A particle in a polyiamond of 39 triangles

·· ·· ·· ·· ·· ·· ·· ▲A ·· ··
·· ·· ·· ▼B ▲C ▼D ▲E ▼F ▲G ··
·· ▲H ▼I ▲J ▼K ▲L ▼M ▲N ▼O ▲P
▲Q ▼R ▲S ▼T ▲U ▼V ▲W ▼X ▲Y ▼Z
▼a ▲b ▼c ▲d ▼e ▲f ▼g ▲h ▼i ▲j
·· ·· ·· ▼k ·· ·· ·· ▼l ·· ▼m

These equilateral triangles of side 1 are joined along their common edges. Bound the lowest eigenvalue λ₁ of the continuum −∇² with hard walls. Where is the particle?

Bounds are rounded outwards (lower ones down, upper ones up), and the tabulated levels μ are rounded down. Gaps come from the printed bounds.

The area is 39√3/4, so Faber–Krahn gives λ₁ ≥ 1.075. Along the three lattice directions, chord lengths ℓ are at most (5, 5, 5) in L, M and V; (5, 5, 4) in K, N, W, X and g; (5, 5, 3) in E, U, Y, d, e, h and i. Each chord costs at least π²/ℓ², |∇ψ|² is 2/3 of the three squared derivatives' sum, and no triangle, listed or not, has a smaller Σ1/ℓ² than the first, so λ₁ ≥ (2π²/3)(1/25 + 1/25 + 1/25) ≥ 0.7895.

Crouzeix–Raviart functions are linear on each triangle and match only at edge midpoints. Their lowest level μ obeys μu = 16u − 4s, where s sums u over the other edges of an edge's two triangles. By Collatz–Wielandt, the largest s/u for any positive u on the 48 inner edges bounds μ from below:

edge | u | s | s/u ≤
AF | 14 | 32 + 19 = 51 | 3.643
BC | 20 | 27 + 47 = 74 | 3.700
CD | 27 | 20 + 47 + 31 = 98 | 3.630
CK | 47 | 20 + 27 + 57 + 70 = 174 | 3.703
DE | 31 | 27 + 32 + 54 = 113 | 3.646
EF | 32 | 14 + 31 + 54 + 19 = 118 | 3.688
EM | 54 | 31 + 32 + 73 + 64 = 200 | 3.704
FG | 19 | 14 + 32 + 24 = 70 | 3.685
GO | 24 | 19 + 47 + 23 = 89 | 3.709
HI | 15 | 19 + 36 = 55 | 3.667
HR | 19 | 15 + 17 + 35 = 67 | 3.527
IJ | 36 | 15 + 57 + 58 = 130 | 3.612
JK | 57 | 47 + 36 + 58 + 70 = 211 | 3.702
JT | 58 | 36 + 57 + 54 + 68 = 215 | 3.707
KL | 70 | 47 + 57 + 73 + 81 = 258 | 3.686
LM | 73 | 54 + 70 + 81 + 64 = 269 | 3.685
LV | 81 | 70 + 73 + 78 + 78 = 299 | 3.692
MN | 64 | 54 + 73 + 47 + 63 = 237 | 3.704
NO | 47 | 24 + 64 + 63 + 23 = 174 | 3.703
NX | 63 | 64 + 47 + 69 + 53 = 233 | 3.699
OP | 23 | 24 + 47 + 14 = 85 | 3.696
PZ | 14 | 23 + 28 = 51 | 3.643
QR | 17 | 19 + 7 + 35 = 61 | 3.589
Qa | 7 | 17 + 8 = 25 | 3.572
RS | 35 | 19 + 17 + 54 + 39 = 129 | 3.686
ST | 54 | 58 + 35 + 39 + 68 = 200 | 3.704
Sc | 39 | 35 + 54 + 22 + 33 = 144 | 3.693
TU | 68 | 58 + 54 + 78 + 61 = 251 | 3.692
UV | 78 | 81 + 68 + 61 + 78 = 288 | 3.693
Ue | 61 | 68 + 78 + 41 + 38 = 225 | 3.689
VW | 78 | 81 + 78 + 69 + 61 = 289 | 3.706
WX | 69 | 63 + 78 + 61 + 53 = 255 | 3.696
Wg | 61 | 78 + 69 + 38 + 41 = 226 | 3.705
XY | 53 | 63 + 69 + 28 + 36 = 196 | 3.699
YZ | 28 | 14 + 53 + 36 = 103 | 3.679
Yi | 36 | 53 + 28 + 32 + 20 = 133 | 3.695
ab | 8 | 7 + 22 = 29 | 3.625
bc | 22 | 39 + 8 + 33 = 80 | 3.637
cd | 33 | 39 + 22 + 41 + 20 = 122 | 3.697
de | 41 | 61 + 33 + 20 + 38 = 152 | 3.708
dk | 20 | 33 + 41 = 74 | 3.700
ef | 38 | 61 + 41 + 38 = 140 | 3.685
fg | 38 | 61 + 38 + 41 = 140 | 3.685
gh | 41 | 61 + 38 + 32 + 20 = 151 | 3.683
hi | 32 | 36 + 41 + 20 + 20 = 117 | 3.657
hl | 20 | 41 + 32 = 73 | 3.650
ij | 20 | 36 + 32 + 6 = 74 | 3.700
jm | 6 | 20 | 3.334

So μ ≥ 16 − 4×89/24 = 7/6, from GO. Liu's bound 1/λ₁ ≤ 1/μ + (0.1893h)² allows for what such functions miss on triangles of side h. With h = 1 it gives λ₁ ≥ 1.119. From above, take a continuous piecewise linear ψ with these values on the lattice with h = 1/2, where dots lie on the wall:

                                 ·
                               ·   ·
             ·   ·   ·   ·   ·   2   ·
               ·   3   6   7   7   5   ·
         ·   ·   ·   9  13  13  11   6   ·
       ·   4   7  11  16  18  16  12   6   ·
     ·   4   9  13  18  20  20  16  11   4   ·
   ·   4   8  12  16  19  19  17  13   6   ·
 ·   2   5   9  12  15  15  15  12   7   ·
   ·   2   4   7   8   9   9   8   6   2   ·
     ·   ·   ·   3   ·   ·   ·   3   ·   0   ·
               ·   ·           ·   ·   ·   ·
                 ·               ·       ·

With Σψ² = 6968 and Σψψ′ = 19045 over neighbouring pairs, λ₁ ≤ 32(20904 − 19045)/(20904 + 19045) ≤ 1.490. On finer meshes, the same two methods give:

h | edges | μ | lower | upper | gap/upper | time
1/2 | 213 | 1.332 | 1.316 | 1.477 | 11% | 10 ms
1/4 | 894 | 1.3696 | 1.365 | 1.422 | 4.0% | 20 ms
1/8 | 3660 | 1.3837 | 1.382 | 1.404 | 1.6% | 50 ms
1/16 | 14808 | 1.38918 | 1.3889 | 1.3967 | 0.56% | 0.6 s (also bounding λ₂ to λ₅)

Given λ₂ ≥ 2.75 from the last mesh, Lehmann–Goerisch with 3253 quartic functions narrows this to 1.392725 ≤ λ₁ ≤ 1.392759.

From the largest down, the probabilities in the best trial state, and in brackets those of the Crouzeix–Raviart eigenvector at h = 1 (both uncertified), are V 10.6% (9.9%), L 9.3% (8.8%), W 8.3% (7.8%), U 7.9% (7.6%), M 7.1% (6.5%), X 6.7% (6.2%), N 6.3% (5.5%), T 5.8% (5.6%), K 4.8% (5.4%), J 3.7% (4.0%), g 3.4% (3.6%), e 3.4% (3.6%) and the other 27 together 22.7% (25.5%).